A wire network of eight cells at flux 1/12 per square

· · 1 2
3 4 5 ·
6 6 7 ·
8 6 6 ·

Equal digits mark the unit squares of one cell, and thin wires follow the cells' outlines. With f = 1/12 flux quanta per square, bound the lowest eigenvalue λ of (−i d/ds − a)², where a is the vector potential along a wire and junctions are Kirchhoff. In a superconductor, λ sets the Little–Parks shift of Tc.

Bounds are rounded outwards (lower ones down, upper ones up). Percentages come from the printed bounds.

From the picture's lower left corner, the junctions are at A(3, 4), B(1, 3), C(2, 3), D(3, 3), E(0, 2), F(1, 2), G(2, 2), H(3, 2), I(0, 1), J(3, 1), K(1, 0). A ring of length P whose flux is δ from an integer costs at least (2πδ/P)². Share out each wire's kinetic energy among rings:

cells enclosed | wires | P | flux | level | share | share×level ≥
1 | AC AD CD | 4 | 1/12 | π²/576 | 1/6 | 0.0028
2 | AD AD′ | 4 | 1/12 | π²/576 | 1/2 | 0.0085
1, 2 | AC AD′ CD | 6 | 1/6 | π²/324 | 1/6 | 0.0050
3, 6, 7 | BE BF EI FG GH HJ IK JK | 12 | 1/2 | π²/144 | 1/6 | 0.0114
4, 5, 6 | BC BF CD DH EF EI GH GJ IK JK | 14 | 1/2 | π²/196 | 1/6 | 0.0083
4, 6, 8 | BC BF CG EF EI GJ IK′ JK | 12 | 1/2 | π²/144 | 1/6 | 0.0114
5, 6, 7 | CD CG DH EF EI FG HJ IK JK | 12 | 1/2 | π²/144 | 1/6 | 0.0114
6, 7, 8 | EF EI FG GH HJ IK′ JK | 10 | 1/2 | π²/100 | 1/6 | 0.0164
1, 2, 4, 5 | AC AD′ BC BF DH FG GH | 10 | 1/3 | π²/225 | 1/6 | 0.0073
1, 2, 5, 7 | AC AD′ CG DH GJ HJ | 10 | 1/3 | π²/225 | 1/6 | 0.0073
1, 3, 4, 5, 7 | AC AD BC BE DH EF FG GJ HJ | 12 | 5/12 | 25π²/5184 | 1/3 | 0.0158

No wire's shares may exceed 1 in all, and each wire collects share×level from every ring through it. The phase θ is for later.

wire | cells beside it | ℓ | θ = 2πf∫x dy | share used | cost per probability
AC | 1 | 2 | −π/3 | 1 | 0.0028 + 0.0050 + 0.0073 + 0.0073 + 0.0158 = 0.0382
AD | 1, 2 | 1 | −π/2 | 1 | 0.0028 + 0.0085 + 0.0158 = 0.0271
AD′ | 2 | 3 | −2π/3 | 1 | 0.0085 + 0.0050 + 0.0073 + 0.0073 = 0.0281
BC | 4 | 1 | 0 | 5/6 | 0.0083 + 0.0114 + 0.0073 + 0.0158 = 0.0428
BE | 3 | 2 | 0 | 1/2 | 0.0114 + 0.0158 = 0.0272
BF | 3, 4 | 1 | −π/6 | 2/3 | 0.0114 + 0.0083 + 0.0114 + 0.0073 = 0.0384
CD | 1, 5 | 1 | 0 | 2/3 | 0.0028 + 0.0050 + 0.0083 + 0.0114 = 0.0275
CG | 4, 5 | 1 | −π/3 | 1/2 | 0.0114 + 0.0114 + 0.0073 = 0.0301
DH | 5 | 1 | −π/2 | 1 | 0.0083 + 0.0114 + 0.0073 + 0.0073 + 0.0158 = 0.0501
EF | 3, 6 | 1 | 0 | 1 | 0.0083 + 0.0114 + 0.0114 + 0.0164 + 0.0158 = 0.0633
EI | 6 | 1 | 0 | 5/6 | 0.0114 + 0.0083 + 0.0114 + 0.0114 + 0.0164 = 0.0589
FG | 4, 6 | 1 | 0 | 1 | 0.0114 + 0.0114 + 0.0164 + 0.0073 + 0.0158 = 0.0623
GH | 5, 7 | 1 | 0 | 2/3 | 0.0114 + 0.0083 + 0.0164 + 0.0073 = 0.0434
GJ | 6, 7 | 2 | −π/3 | 5/6 | 0.0083 + 0.0114 + 0.0073 + 0.0158 = 0.0428
HJ | 7 | 1 | −π/2 | 1 | 0.0114 + 0.0114 + 0.0164 + 0.0073 + 0.0158 = 0.0623
IK | 6, 8 | 2 | −π/6 | 1/2 | 0.0114 + 0.0083 + 0.0114 = 0.0311
IK′ | 8 | 2 | 0 | 1/3 | 0.0114 + 0.0164 = 0.0278
JK | 6 | 3 | −π/2 | 5/6 | 0.0114 + 0.0083 + 0.0114 + 0.0114 + 0.0164 = 0.0589

The cheapest wire bounds the whole, so λ ≥ 0.0271, set by AD. From above, London's trial state has constant modulus. If its phase winds (0, 0, 0, 0, 0, 1, 0, 0) times around the cells, its loop currents 2πj obey Kirchhoff's equations, with lengths as resistances and winding − flux as the source:

4j₁ − j₂ − j₅ = −1/12
−j₁ + 4j₂ = −1/12
4j₃ − j₄ − j₆ = −1/12
−j₃ + 4j₄ − j₅ − j₆ = −1/12
−j₁ − j₄ + 4j₅ − j₇ = −1/12
−j₃ − j₄ + 10j₆ − 2j₇ − 2j₈ = 1 − 1/3
−j₅ − 2j₆ + 4j₇ = −1/12
−2j₆ + 4j₈ = −1/12

Thus j ≈ (−0.03630, −0.02991, −0.00713, −0.01352, −0.03195, 0.06834, 0.00535, 0.01334), and Σj×(right side) ≈ 0.05390. Times 4π², over the total length 27, this gives λ ≤ 0.07882. The windings (0, 0, 0, 0, 0, 0, 0, 0) give the next-lowest value, 0.08441.

Solving on each wire gives an exact count. The levels below k² number Σ⌊kℓ/π⌋ plus the negative pivots of the Hermitian matrix with diagonal Σ cot kℓ and off-diagonals −Σexp(iθ)/sin kℓ.

Here every kℓ is below π, so only the pivots count.

k | pivots, A to K | count
0.2568 | 6.61, 9.39, 10.9, 5.74, 8.85, 6.74, 7.60, 4.96, 4.12, 0.148, 0.0044 | 0
0.2569 | 6.61, 9.39, 10.9, 5.74, 8.85, 6.73, 7.60, 4.95, 4.12, 0.143, −0.038 | 1

The count gives 0.065946 ≤ λ ≤ 0.065998. The rings reach 41% of that upper bound, and London's exceeds it by 19%.

The three methods at this and other fields:

flux f | rings' bound, best shares | λ | London's bound | windings
1/20 | 0.0145 | 0.0292 to 0.0293 | 0.0304 | (0, 0, 0, 0, 0, 0, 0, 0)
1/12 | 0.0287 | 0.065946 to 0.065998 | 0.0789 | (0, 0, 0, 0, 0, 1, 0, 0)
1/10 | 0.0385 | 0.0706 to 0.0707 | 0.0738 | (0, 0, 0, 0, 0, 1, 0, 0)
1/5 | 0.0438 | 0.129 to 0.130 | 0.186 | (0, 0, 0, 0, 0, 1, 0, 0)
3/10 | 0.0818 | 0.218 to 0.219 | 0.358 | (0, 0, 0, 0, 1, 2, 0, 0)
2/5 | 0.0605 | 0.271 to 0.272 | 0.454 | (1, 0, 0, 1, 0, 2, 0, 0)
1/2 | 0.0945 | 0.303 to 0.304 | 0.490 | (0, 1, 1, 0, 1, 2, 0, 1)